Order of two Bloch levels at Γ in an oblique lattice with plane group p2

A particle in the infinite continuum has H = −∇² + V, with

V = −0.3 C₁ + 0.3 C₂
C₁ = cos y
C₂ = cos(x − y)

The coordinates are the phases bᵢ·r of the cell's reciprocal basis, so ∇² = ∂x² + 0.5∂x∂y + 1.5∂y², with energies in units of ħ²b₁²/2m. Reciprocal vectors G = (h, j) have integer entries, and |G|² = h² + 0.5hj + 1.5j².

At Bloch vector k = (0, 0), sector A is odd under (x, y) → (−x, −y). Sector B is even under (−x, −y). Bound their lowest levels, E_A and E_B, and Δ = E_B − E_A.

Bounds are rounded outwards (lower ones down, upper ones up). Percentages and bounds on Δ come from the printed numbers.

Term by term, V ≥ v = −(0.3×1 + 0.3×1) = −0.6.

Sector A has symmetrized waves of kinetic energy 1, 1.5, 2, …, of which seven are needed.

function | kinetic energy t | mean square
f₁ = sin x | 1 | 1/2
f₂ = sin y | 1.5 | 1/2
f₃ = sin(x − y) | 2 | 1/2
f₄ = sin(x + y) | 3 | 1/2
f₅ = sin(2x − y) | 4.5 | 1/2
f₆ = sin(x − 2y) | 6 | 1/2
f₇ = sin 2y | 6 | 1/2

C₁f₁ = (1/2) f₃ + (1/2) f₄
C₂f₁ = (1/2) f₂ + (1/2) f₅
Vf₁ = 0.15 f₂ − 0.15 f₃ − 0.15 f₄ + 0.15 f₅
C₁f₂ = (1/2) f₇
C₂f₂ = (1/2) f₁ − (1/2) f₆
Vf₂ = 0.15 f₁ − 0.15 f₆ − 0.15 f₇

So f₁ has energy θ = 1, and squared couplings (after normalization) w₂ = 0.15² = 0.0225, w₃ = 0.15² = 0.0225, w₄ = 0.15² = 0.0225 and w₅ = 0.15² = 0.0225. Orthogonal to f₁ and f₂, H ≥ t + v ≥ 2 − 0.6 = 1.4. So E = 0.895 is a lower bound if the Schur complement of H − E on f₁ and f₂ is nonnegative. Each other function lowers that by at most the product of its couplings over t + v − E, which leaves 1/2 × [[a, b], [b, c]], with
a = 0.105 − 0.0225/0.505 − 0.0225/1.505 − 0.0225/3.005 ≥ 0.038
c = 0.605 − 0.045/4.505 ≥ 0.595
b = 0.15
As a > 0 and ac ≥ b², E_A ≥ 0.895. From above, f₁ + u f₂ has energy (1 + 0.3 u + 1.5 u²)/(1 + u²), and u = −0.28 gives E_A ≤ 0.959.

Sector B starts at t = 0, 1, 1.5, …, of which six are needed.

function | t | mean square
g₁ = 1 | 0 | 1
g₂ = cos x | 1 | 1/2
g₃ = cos y | 1.5 | 1/2
g₄ = cos(x − y) | 2 | 1/2
g₅ = cos(x − 2y) | 6 | 1/2
g₆ = cos 2y | 6 | 1/2

C₁g₁ = g₃
C₂g₁ = g₄
Vg₁ = −0.3 g₃ + 0.3 g₄
C₁g₃ = (1/2) g₁ + (1/2) g₆
C₂g₃ = (1/2) g₂ + (1/2) g₅
Vg₃ = −0.15 g₁ + 0.15 g₂ + 0.15 g₅ − 0.15 g₆

Here θ = 0, and w₃ = 0.3²/2 = 0.045 and w₄ = 0.3²/2 = 0.045. Keeping g₁ and g₃, with E = −0.0608 below 1 − 0.6:
a = 0.0608 − 0.045/1.4608 ≥ 0.02999
c = 0.7804 − 0.01125/0.4608 − 0.0225/5.4608 ≥ 0.75186
b = −0.15
As a > 0 and ac ≥ b², E_B ≥ −0.0608. From above, g₁ + u g₃ has energy (−0.3 u + 0.75 u²)/(1 + 0.5 u²), and u = 0.2 gives E_B ≤ −0.0294.

So far −1.0198 ≤ Δ ≤ −0.9244, which already puts B lower. Now let P project on a sector's n functions of least kinetic energy, listed above or not. Ritz's upper bound ignores the rest. Schur's lower bound keeps the couplings to them, but lowers V to −0.6 among them. Aronszajn's lowers W = V + 0.6 ≥ 0 to WP(PWP)⁻¹PW, and also bounds the second level, which Temple's inequality needs.

sector | n | Ritz (upper) | Schur | Aronszajn | Temple | (upper − best lower)/splitting | time
A | 1 | 1.00 | 0.77 | 0.80 | −0.57 | 21% | 3 ms
A | 3 | 0.939 | 0.917 | 0.918 | 0.864 | 2.2% | 3 ms
A | 8 | 0.92240 | 0.92226 | 0.92226 | 0.92102 | 0.014% | 3 ms
A | 18 | 0.92227516 | 0.92227512 | 0.92227512 | 0.92227439 | 4.1×10⁻⁶% | 3 ms
B | 1 | 0.000 | −0.077 | −0.069 | −0.226 | 7.1% | 3 ms
B | 3 | −0.029 | −0.062 | −0.059 | −0.079 | 3.1% | 3 ms
B | 7 | −0.05219 | −0.05256 | −0.05255 | −0.05425 | 0.037% | 3 ms
B | 17 | −0.05252054 | −0.05252085 | −0.05252084 | −0.05252448 | 3.1×10⁻⁵% | 3 ms

Hence −0.97479600 ≤ Δ ≤ −0.97479566, and B is lower. Among all the levels at this k (uncertified), E_A is band 2 and E_B is band 1.

First-order perturbation theory gives Δ = −1. Second order gives 1 − 0.0225/0.5 − 0.0225/1 − 0.0225/2 − 0.0225/3.5 ≈ 0.914821 for A, which is provably too low, by about 0.76% of |Δ|. For B it gives 0 − 0.045/1.5 − 0.045/2 ≈ −0.052500, which is provably too high, by about 0.0021% of |Δ|.

Against E_A ≈ 0.9222751, at n = 8 the Ritz value, 0.9223902, is 0.0001151 too high and the Schur bound, 0.9222647, is 0.0000104 too low. The omitted part of the state has mean kinetic energy 8.1 and mean potential −0.01 (uncertified), where the bound assumes −0.6. Giving every omitted function the least of their kinetic energies, 6.5, makes the Schur bound 0.9222233, which multiplies its error by 5.0.